Certifying the spin gap of an open chain of 9 sites in the Hubbard model

The nine sites have one orbital each, and the eight bonds are 1–2–…–9. The Hamiltonian is H = −t Σ hᵢⱼ + U Σ nᵢ↑nᵢ↓, where hᵢⱼ = Σσ (c†ᵢσ cⱼσ + h.c.) hops along a bond. Here t = 1 and U = 4, so energies are in units of t.

For nine electrons in this finite lattice model, E(S) is the lowest energy with total spin S. Which spin lies lowest, and by how much?

Bounds are rounded outwards (lower ones down, upper ones up). Gaps and percentages come from the rounded numbers.

The one-electron levels are ±1.902, ±1.618, ±1.176, ±0.618 and 0, so nine free electrons leave an open shell, with one in the orbital at 0. That level is spanned by |1⟩ − |3⟩ + |5⟩ − |7⟩ + |9⟩. Sites 1, 3, 5, 7 and 9 form one sublattice, against four in the other, so Lieb's theorem gives S = 1/2, but not the size of the gap. The table has the first four of the five possible spins.

S | multiplets | free electrons | E(S) ≤ (numerical eigenvector)
1/2 | 8,820 | −10.63 | −4.742
3/2 | 5,760 | −9.39 | −4.148
5/2 | 1,215 | −7.04 | −3.048
7/2 | 80 | −3.80 | −1.610

The trial states suggest Δ = E(3/2) − E(1/2) ≈ 0.594, but a positive lower bound on Δ needs a lower bound on E(3/2) above −4.742. We minimize ⟨H⟩ over moments for which ⟨A†B⟩ is a positive semidefinite matrix, and verify the dual solution in interval arithmetic. The sector enters as ⟨A†Z⟩ = 0 for Z = Σnᵢ − 9 and the total Sᶻ − S and S⁺, which annihilate a multiplet's top state. Moments are averaged over particle–hole conjugation and the symmetry (1↔9, 2↔8, 3↔7, 4↔6). Rung 0 draws A and B from 1, cᵢσ, nᵢ, nᵢ↑nᵢ↓, cᵢ↑cᵢ↓ and the spins Sᵢ, and each later rung adds a family, all together with adjoints, spin-rotated images and i ↔ j.

rung | added | moments | seconds | E(1/2) ≥ | E(3/2) ≥ | Δ ≥ | Δ ≤
0 | – | 166 and 166 | 0.08 | −10.628 | −9.392 | −4.650 | 6.480
1 | nᵢ↓cᵢ↑ on the 9 sites | 222 and 222 | 0.1 | −5.402 | −4.721 | 0.021 | 1.254
2 | Sᶻᵢcⱼ↑ + S⁻ᵢcⱼ↓ on the 8 bonds | 398 and 398 | 0.3 | −5.026 | −4.384 | 0.358 | 0.878
3 | Sᶻᵢcₖ↑ + S⁻ᵢcₖ↓ on the 7 pairs i, k two bonds apart | 636 and 636 | 0.7 | −4.921 | −4.344 | 0.398 | 0.773
4 | c†ᵢσ cⱼσ′ and cᵢσ cⱼσ′ on the 8 bonds | 863 and 863 | 1.2 | −4.912 | −4.335 | 0.407 | 0.764
5 | c†ⱼ↓cᵢ↑cᵢ↓ on the 8 bonds | 1180 and 1180 | 2.4 | −4.893 | −4.293 | 0.449 | 0.745
6 | nᵢcⱼ↑ on the 8 bonds | 1581 and 1581 | 5.1 | −4.849 | −4.253 | 0.489 | 0.701

Rung 1 is the first to prove Δ > 0, and the last bracket is 36% as wide as the expected gap. For the other spins, rung 1 without the condition on S⁺ gives E(S) ≥ −3.571 for all S ≥ 5/2. So the ground state is a doublet, and these bounds put every other spin at least 0.489 higher. The differences of each rung's two lower bounds, 0.681, 0.642, 0.577, 0.577, 0.600 and 0.596 from rung 1 on, are only estimates. At rung 6, a rotation-invariant mixture with only ⟨S²⟩ ≥ 15/4 has 756 moments and gives E(3/2) ≥ −4.736, a loss of 0.483. Keeping Sᶻ = 3/2 but dropping the condition on S⁺ gives −4.254, a loss of 0.001.

Some uncertified moments at rung 6, beside the symmetry-averaged trial states', are:

moment | S = 1/2, optimum | S = 1/2, trial | S = 3/2, optimum | S = 3/2, trial
⟨Sᶻ₁⟩ | 0.162 | 0.162 | 0.342 | 0.357
⟨Sᶻ₂⟩ | −0.059 | −0.081 | 0.026 | −0.008
⟨Sᶻ₃⟩ | 0.145 | 0.178 | 0.165 | 0.173
⟨Sᶻ₄⟩ | −0.069 | −0.102 | 0.182 | 0.214
⟨Sᶻ₅⟩ | 0.143 | 0.185 | 0.069 | 0.027
⟨h₁₂⟩ | 1.178 | 1.230 | 0.814 | 0.826
⟨h₂₃⟩ | 0.862 | 0.805 | 1.055 | 1.112
⟨h₃₄⟩ | 1.046 | 1.050 | 0.738 | 0.620
⟨h₄₅⟩ | 0.972 | 0.938 | 0.961 | 0.973
electrons per orbital at −1.176 | 1.732 | 1.715 | 1.619 | 1.646
electrons per orbital at −0.618 | 1.564 | 1.575 | 1.150 | 1.113
electrons per orbital at 0.000 | 1.000 | 1.000 | 1.000 | 1.000
electrons per orbital at 0.618 | 0.436 | 0.425 | 0.850 | 0.886
electrons per orbital at 1.176 | 0.268 | 0.285 | 0.381 | 0.354

For other values of U the first rungs give these lower bounds on Δ.

U | E(1/2) ≤ | E(3/2) ≤ | difference | rung 1 | rung 2 | rung 3 | rung 4 | rung 5 | rung 6
−8 | −36.245 | −29.995 | 6.250 | 4.743 | 5.465 | 5.538 | 5.686 | 5.840 | 5.970
−2 | −15.706 | −13.781 | 1.925 | 1.510 | 1.670 | 1.695 | 1.759 | 1.839 | 1.871
1 | −8.610 | −7.592 | 1.018 | 0.890 | 0.957 | 0.965 | 0.973 | 0.994 | 1.003
2 | −6.971 | −6.125 | 0.846 | 0.505 | 0.694 | 0.711 | 0.722 | 0.768 | 0.793
8 | −2.709 | −2.366 | 0.343 | −0.150 | 0.133 | 0.208 | 0.213 | 0.227 | 0.253
16 | −1.412 | −1.232 | 0.180 | −0.097 | 0.046 | 0.111 | 0.114 | 0.117 | 0.124